An electron in a hard sphere with a field gradient

In atomic units and without spin, H = ½p² + 20(2z² − x² − y²) in the continuum ball r < 1, with ψ = 0 at its wall. Enclose E, the lowest level with L_z = 0 and even parity in z. Levels are counted within that sector.

Bounds are rounded outwards (lower ones and floors down, upper ones up). Gaps come from the printed numbers.

Split off U = 20(2z² − x² − y²), which is at least −20 in the ball. The rest separates, and local energies bound its first levels:
level | orbital | at least | with U = −20
1 | 1s | 4.93 | −15.07
2 | 3d | 16.60 | −3.40
3 | 2s | 19.73 | −0.27
4 | 5g | 33.47 | 13.47
5 | 4d | 41.35 | 21.35

Try f = (1 − r)Y(0, 0), where Y(ℓ, m) are normalized spherical harmonics with Condon–Shortley signs.
  (2z² − x² − y²)Y(0, 0) = r²[(2√5/5)Y(2, 0)], and ⟨r²⟩ = 2/7.
With ⟨½p²⟩ = 5, E ≤ 5, and the variance is 43.09. Temple's bound E ≥ ⟨H⟩ − variance/(ρ − ⟨H⟩) needs a floor ρ under level 2 but above ⟨H⟩, and −3.40 is too low.

To raise it, replace U by sU − 20(1 − s), so that every level rises with s. A floor ρ for one level then stays valid at larger s. There, each negative root of (H − ρ)v = μ(H − ρ)²v in a basis gives a floor ρ + 1/μ for one of the levels below (Lehmann). With 56 polynomials, and each s chosen beforehand from their Ritz values:
s | floor used | new floors, from level 1 | seconds, given the matrices
0.3 | 21.35 for level 5 | −9.32, 3.06, 6.62, 20.88 | 0.004
0.8 | 20.88 for level 4 | −0.61, 11.67, 19.47 | 0.003
1 | 19.47 for level 3 | 2.61, 15.01 | 0.003
With ρ = 15.01 as the floor for level 2, the single function f gives about 5.000 − 43.09/10.01, so E ≥ 0.6. Two orthogonal functions, each normalized, do better:
function | row of H | row of H² | coefficient
(1 − r)Y(0, 0) | 5.00, 6.17 | 68.10, 184.04 | 5
r²(1 − r)Y(2, 0) | 6.17, 23.82 | 184.04, 895.00 | −1
That mixture has ⟨H⟩ ≈ 87.12/26 ≈ 3.35, ⟨H²⟩ ≈ 757.1/26 ≈ 29.12 and variance 17.9, so 1.8 ≤ E ≤ 3.4.

Lehmann's lower bound is Temple's for the best mixture. Here it and Ritz's upper bound use polynomials in r, x, y and z that vanish at the wall, and Δ ≈ 12.4 is the distance to level 2.
degree | functions | Lehmann from 15.01 | Ritz | gap/Δ | seconds, given the matrices
1 | 1 | 0.6 | 5.1 | 0.36 | 0.003
2 | 2 | 1.1 | 5.1 | 0.32 | 0.003
3 | 4 | 2.20 | 2.94 | 0.060 | 0.003
4 | 6 | 2.59 | 2.82 | 0.019 | 0.003
5 | 9 | 2.597 | 2.649 | 0.0042 | 0.004
7 | 16 | 2.6126 | 2.6151 | 2.0e-4 | 0.004
9 | 25 | 2.61307 | 2.61335 | 2.3e-5 | 0.004
11 | 36 | 2.6133014 | 2.6133095 | 6.5e-7 | 0.004
The first floor, −3.40, is below E itself.

The best function has ⟨2z² − x² − y²⟩ ≈ −0.212 (f has 0), and its largest weights are 0.8676 on Y(0, 0), 0.1264 on Y(2, 0), 0.0058 on Y(4, 0), 1.3e-4 on Y(6, 0) and 1.5e-6 on Y(8, 0) (uncertified).

Scaling the applied field:
factor | steps in s | level 2's floor before | after | lower | upper
0.1 | 1 | 14.60 | 16.99 | 4.9052 | 4.9053
0.3 | 1 | 10.60 | 17.06 | 4.6878 | 4.6879
0.7 | 2 | 2.60 | 16.00 | 3.7281 | 3.7282
1 | 3 | −3.40 | 15.01 | 2.6133 | 2.6134
1.3 | 4 | −9.40 | 14.03 | 1.1959 | 1.1960